Sobolev-type inequalities for a sextic potential in four dimensions

(a) A particle in four dimensions has H = −∇² + V with V = r⁶/4 + 2r⁴ + r²/2 (ħ²/2m = 1). E₀ is its lowest energy. Bound E₀ from below by integrals over the classically allowed region.
(b) As in (a), with V = 9r⁶ + 2r⁴ + r²/2.

Bounds are rounded outwards (lower ones down, upper ones up), and integrals are rounded up. Gaps and percentages come from the rounded numbers as printed.

(a) The ground state has no node, so work among radial states. Here ∇²ψ = ψ″ + 3ψ′/r, with weight r³.

On the line, a well −v binds with energy at most κ², where κ^(2p − 1) = Cₚ∫vᵖ, C₁ = 1/2, C₂ = 3/16 and C₃ = 5/36 (Keller's sharp form of Sobolev's inequality). In the variable ln r, H ≥ μ says that the well r²(μ − V) binds with κ ≤ 1. V increases, so for μ = V(R) it is enough that Cₚ∫r^(2p − 1)(μ − V)ᵖ dr over (0, R) is at most 1.

With r = Rs, μ − V = a(1 − s⁶) + b(1 − s⁴) + k(1 − s²), where a = R⁶/4, b = 2R⁴ and k = R²/2. Let Iₚ = ∫r^(2p − 1)(μ − V)ᵖ over (0, R).

I₁ = R²(3a/8 + b/3 + k/4) = 3R⁸/32 + 2R⁶/3 + R⁴/8. At R = 1.14, with each term rounded up, that is at most 0.268 + 1.464 + 0.212 = 1.944, within the allowed 2, so E₀ ≥ (1/4)·1.14⁶ + 2·1.14⁴ + (1/2)·1.14² > 4.576.

I₂ = R⁴(9a²/80 + 27ab/140 + 2ak/15 + b²/12 + 7bk/60 + k²/24) = 9R¹⁶/1280 + 27R¹⁴/280 + 7R¹²/20 + 7R¹⁰/60 + R⁸/96. At R = 1.2, with each term rounded up, that is at most 0.13 + 1.239 + 3.121 + 0.723 + 0.045 = 5.258, within the allowed 16/3, so E₀ ≥ (1/4)·1.2⁶ + 2·1.2⁴ + (1/2)·1.2² = 87714/15625 > 5.613.

I₃ = R⁶(a³/24 + 139a²b/1320 + 59a²k/840 + 5ab²/56 + 101abk/840 + 23ak²/560 + 8b³/315 + 29b²k/560 + bk²/28 + k³/120) = R²⁴/1536 + 139R²²/10560 + 2459R²⁰/26880 + 2351R¹⁸/10080 + 951R¹⁶/8960 + R¹⁴/56 + R¹²/960. At R = 1.15, with each term rounded up, that is at most 0.019 + 0.285 + 1.498 + 2.887 + 0.994 + 0.127 + 0.006 = 5.816, within the allowed 36/5, so E₀ ≥ (1/4)·1.15⁶ + 2·1.15⁴ + (1/2)·1.15² > 4.737.

Upper bound. The mean energy of any trial state is at least E₀. The state ψ = e^(−ar²/2) has ⟨rⁿ⁺²⟩/⟨rⁿ⟩ = (n + 4)/(2a), and kinetic energy 2a. So ⟨H⟩ = 2a + 6/a³ + 12/a² + 1/a, which has a minimum near a = 2.56, and a = 5/2 gives E₀ ≤ 5 + 48/125 + 48/25 + 2/5 = 963/125 = 7.704.

A more flexible state does better. Take ψ = (1 + 2r²/3)φ with φ = e^(−5r²/3), so that ψ′/φ = −20r³/9 − 2r. Averaging over the normalized φ², ⟨rⁿ⁺²⟩/⟨rⁿ⟩ = 3(n + 4)/20, so ⟨r²⟩ = 3/5, ⟨r⁴⟩ = 27/50, ⟨r⁶⟩ = 81/125, ⟨r⁸⟩ = 243/250 and ⟨r¹⁰⟩ = 2187/1250. Then
  norm = ⟨4r⁴/9 + 4r²/3 + 1⟩ = 6/25 + 4/5 + 1 = 51/25
  kinetic = ⟨400r⁶/81 + 80r⁴/9 + 4r²⟩ = 16/5 + 24/5 + 12/5 = 52/5
  potential = ⟨r¹⁰/9 + 11r⁸/9 + 113r⁶/36 + 8r⁴/3 + r²/2⟩ = 243/1250 + 297/250 + 1017/500 + 36/25 + 3/10 = 12891/2500
and E₀ ≤ (52/5 + 12891/2500)/(51/25) = 38891/5100 < 7.626.

So 5.613 ≤ E₀ ≤ 7.626, a gap of 26% of the zero-point energy. Numerically (uncertified) E₀ ≈ 7.6032. On the same scale the lower bounds 4.576, 5.613 and 4.737 miss it by 40%, 26% and 38%, and the upper bounds 7.704 and 7.626 by 1.3% and 0.30%.

(b) With r = Rs, μ − V = a(1 − s⁶) + b(1 − s⁴) + k(1 − s²), where a = 9R⁶, b = 2R⁴ and k = R²/2.

I₁ = R²(3a/8 + b/3 + k/4) = 27R⁸/8 + 2R⁶/3 + R⁴/8. At R = 0.9, with each term rounded up, that is at most 1.453 + 0.355 + 0.083 = 1.891, within the allowed 2, so E₀ ≥ 9·0.9⁶ + 2·0.9⁴ + (1/2)·0.9² > 6.50.

I₂ = R⁴(9a²/80 + 27ab/140 + 2ak/15 + b²/12 + 7bk/60 + k²/24) = 729R¹⁶/80 + 243R¹⁴/70 + 14R¹²/15 + 7R¹⁰/60 + R⁸/96. At R = 0.93, with each term rounded up, that is at most 2.854 + 1.257 + 0.391 + 0.057 + 0.006 = 4.565, within the allowed 16/3, so E₀ ≥ 9·0.93⁶ + 2·0.93⁴ + (1/2)·0.93² > 7.75.

I₃ = R⁶(a³/24 + 139a²b/1320 + 59a²k/840 + 5ab²/56 + 101abk/840 + 23ak²/560 + 8b³/315 + 29b²k/560 + bk²/28 + k³/120) = 243R²⁴/8 + 3753R²²/220 + 3393R²⁰/560 + 3239R¹⁸/2520 + 439R¹⁶/2240 + R¹⁴/56 + R¹²/960. At R = 0.9, with each term rounded up, that is at most 2.423 + 1.68 + 0.737 + 0.193 + 0.037 + 0.005 + 0.001 = 5.076, within the allowed 36/5, so E₀ ≥ 9·0.9⁶ + 2·0.9⁴ + (1/2)·0.9² > 6.50.

Upper bound. The state ψ = e^(−ar²/2) has ⟨rⁿ⁺²⟩/⟨rⁿ⟩ = (n + 4)/(2a), and kinetic energy 2a. So ⟨H⟩ = 2a + 216/a³ + 12/a² + 1/a, which has a minimum near a = 4.44, and a = 9/2 gives E₀ ≤ 9 + 64/27 + 16/27 + 2/9 = 329/27 < 12.19.

A more flexible state does better. Take ψ = (1 + 2r²)φ with φ = e^(−3r²), so that ψ′/φ = −12r³ − 2r. Averaging over the normalized φ², ⟨rⁿ⁺²⟩/⟨rⁿ⟩ = (n + 4)/12, so ⟨r²⟩ = 1/3, ⟨r⁴⟩ = 1/6, ⟨r⁶⟩ = 1/9, ⟨r⁸⟩ = 5/54 and ⟨r¹⁰⟩ = 5/54. Then
  norm = ⟨4r⁴ + 4r² + 1⟩ = 2/3 + 4/3 + 1 = 3
  kinetic = ⟨144r⁶ + 48r⁴ + 4r²⟩ = 16 + 8 + 4/3 = 76/3
  potential = ⟨36r¹⁰ + 44r⁸ + 19r⁶ + 4r⁴ + r²/2⟩ = 10/3 + 110/27 + 19/9 + 2/3 + 1/6 = 559/54
and E₀ ≤ (76/3 + 559/54)/3 = 1927/162 < 11.90.

So 7.75 ≤ E₀ ≤ 11.90, a gap of 35% of the zero-point energy. Numerically (uncertified) E₀ ≈ 11.823. On the same scale the lower bounds 6.50, 7.75 and 6.50 miss it by 45%, 34% and 45%, and the upper bounds 12.19 and 11.90 by 3.1% and 0.65%.